Ground-state bootstrap of a Kerr oscillator with two- and three-photon driving

A bosonic mode a has, with no cut-off on the number of quanta,
  H = a†²a² − 2a†a − 3(a†² + a²) − 0.5(a†³ + a³) + 0.25(a†²a + a†a²).
Bound its lowest eigenvalue E₀ on both sides.

Bounds, including derived ones, are rounded outwards (lower ones down, upper ones up). Widths and growth factors come from the printed numbers, and keep two significant digits.

Means are taken in a ground state, averaged over complex conjugation, so they are real. The equation of motion is
  [a, H] = 2a†a² − 1.5a†² + 0.5a†a + 0.25a² − 6a† − 2a
For y(m, n) = ⟨a†ᵐaⁿ⟩, stationarity is the recursion
  2(m − n) y(m + 1, n + 1) + 1.5n y(m + 2, n − 1) + 0.25(m − 2n) y(m + 1, n) + 0.25(2m − n) y(m, n + 1) − 1.5m y(m − 1, n + 2) + 6n y(m + 1, n − 1) + (m − n)(m + n − 3) y(m, n) − 6m y(m − 1, n + 1) + 1.5n(n − 1) y(m + 1, n − 2) − 0.25n(n − 1) y(m, n − 1) + 0.25m(m − 1) y(m − 1, n) − 1.5m(m − 1) y(m − 2, n + 1) + 3n(n − 1) y(m, n − 2) − 3m(m − 1) y(m − 2, n) + 0.5n(n − 2)(n − 1) y(m, n − 3) − 0.5m(m − 2)(m − 1) y(m − 3, n) = 0
Some of its first cases, as ⟨[O, H]⟩ = 0, are
  O = a: 2⟨a†a²⟩ − 1.25⟨a²⟩ + 0.5⟨a†a⟩ − 8⟨a⟩ = 0
  O = a²: 4⟨a†a³⟩ + 0.5⟨a³⟩ − 2⟨a†a²⟩ − 2⟨a²⟩ − 12⟨a†a⟩ − 2.5⟨a⟩ − 6 = 0
  O = a†a²: 2⟨a†²a³⟩ + 1.5⟨a⁴⟩ − 3⟨a†a³⟩ + 0.75⟨a†²a²⟩ + 6⟨a³⟩ − 12⟨a†a²⟩ − 3⟨a²⟩ + 0.5⟨a†a⟩ − 6⟨a⟩ = 0
  O = a³: 6⟨a†a⁴⟩ + 0.75⟨a⁴⟩ + 1.5⟨a†a³⟩ − 4.5⟨a†²a²⟩ − 18⟨a†a²⟩ + 1.5⟨a²⟩ − 9⟨a†a⟩ − 18⟨a⟩ − 3 = 0
No operator lowers the ground energy, so ⟨O†[H, O]⟩ ≥ 0:
  O = a: −2⟨a†²a²⟩ + 1.5⟨a³⟩ − 0.75⟨a†a²⟩ + 6⟨a²⟩ + 2⟨a†a⟩ ≥ 0
  O = a†: 2⟨a†²a²⟩ − 1.5⟨a³⟩ + 0.75⟨a†a²⟩ − 6⟨a²⟩ + 2⟨a†a⟩ + ⟨a⟩ − 2 ≥ 0
  O = a†a: 4.5⟨a³⟩ − 0.25⟨a†a²⟩ + 12⟨a²⟩ ≥ 0
  O = a²: −4⟨a†³a³⟩ + 3⟨a†a⁴⟩ − 1.5⟨a†²a³⟩ + 12⟨a†a³⟩ + 2⟨a†²a²⟩ + 3⟨a³⟩ − 0.5⟨a†a²⟩ + 6⟨a²⟩ ≥ 0
  O = a†²: 4⟨a†³a³⟩ − 3⟨a†a⁴⟩ + 1.5⟨a†²a³⟩ − 12⟨a†a³⟩ + 22⟨a†²a²⟩ − 9⟨a³⟩ + 7.5⟨a†a²⟩ − 30⟨a²⟩ + 16⟨a†a⟩ + 6⟨a⟩ − 4 ≥ 0

By themselves, squares O†O with O above degree 2 add nothing, since their leading terms can't cancel. They count in the rows that impose both ⟨O†O⟩ ≥ 0 and ⟨O†[H, O]⟩ ≥ 0. The table has the least and greatest ⟨H⟩ that the constraints allow, for all O up to a degree, from exactly checked semidefinite duals. The width between them is relative to 0.0535, the best upper bound's gain over the best coherent state, whose energy is about −20.6186.

constraints | free moments | lower | upper | width | seconds
squares only | 8 | −20.6836 | none | — | 0.02
both, degree 2 | 8 | −20.67272 | −6.4211 | 270 | 0.03
both, degree 3 | 11 | −20.67205307 | −13.1542 | 140 | 0.06
both, degree 4 | 14 | −20.6720527685 | −13.2567 | 140 | 0.1
both, degree 5 | 17 | −20.6720527683 | −20.6466 | 0.48 | 0.2
both, degree 6 | 20 | −20.6720527683 | −20.6720527681 | 3.7×10⁻⁹ | 0.6

A trial state with 70 oscillator states gives E₀ ≤ −20.6720527682. With constraints left out at degree 5, and a looser tolerance that alone can cost up to 6×10⁻¹⁰, each bound's distance from the opposite end of the best interval, [−20.6720527683, −20.6720527682], grows by the factor in brackets:

restriction | lower | upper
O above degree 2 only annihilates | −20.67226 (×2.1×10⁶) | −13.2450 (×290)
O above degree 2 has at most one creation operator | −20.6720527695 (×13) | −13.2567 (×290)
⟨O†[H, O]⟩ ≥ 0 only to degree 4, stationarity kept | −20.6720527685 (×3.0) | −13.2830 (×290)
⟨O†O⟩ only to degree 4 | −20.6720527686 (×4.0) | −17.3956 (×130)

With ⟨H⟩ at most the trial state's energy, the constraints bound other means, beside uncertified values.

mean of | certified at degree 5 | an optimum with squares only
a†a | [4.79043, 4.79044] | 4.79
a†²a² | [23.34455, 23.34456] | 23.33
a† + a | [4.37633, 4.37634] | 4.37
a†² + a² | [9.65234, 9.65235] | 9.65

The best coherent state, rounded to a = 2.2, gives E₀ ≤ −20.6184. The ratio ⟨a†²a²⟩/⟨a†a⟩² is in [1.0172, 1.0173], so the quanta are bunched. The variance of i(a† − a) is in [0.9285, 0.9286], below the vacuum's 1.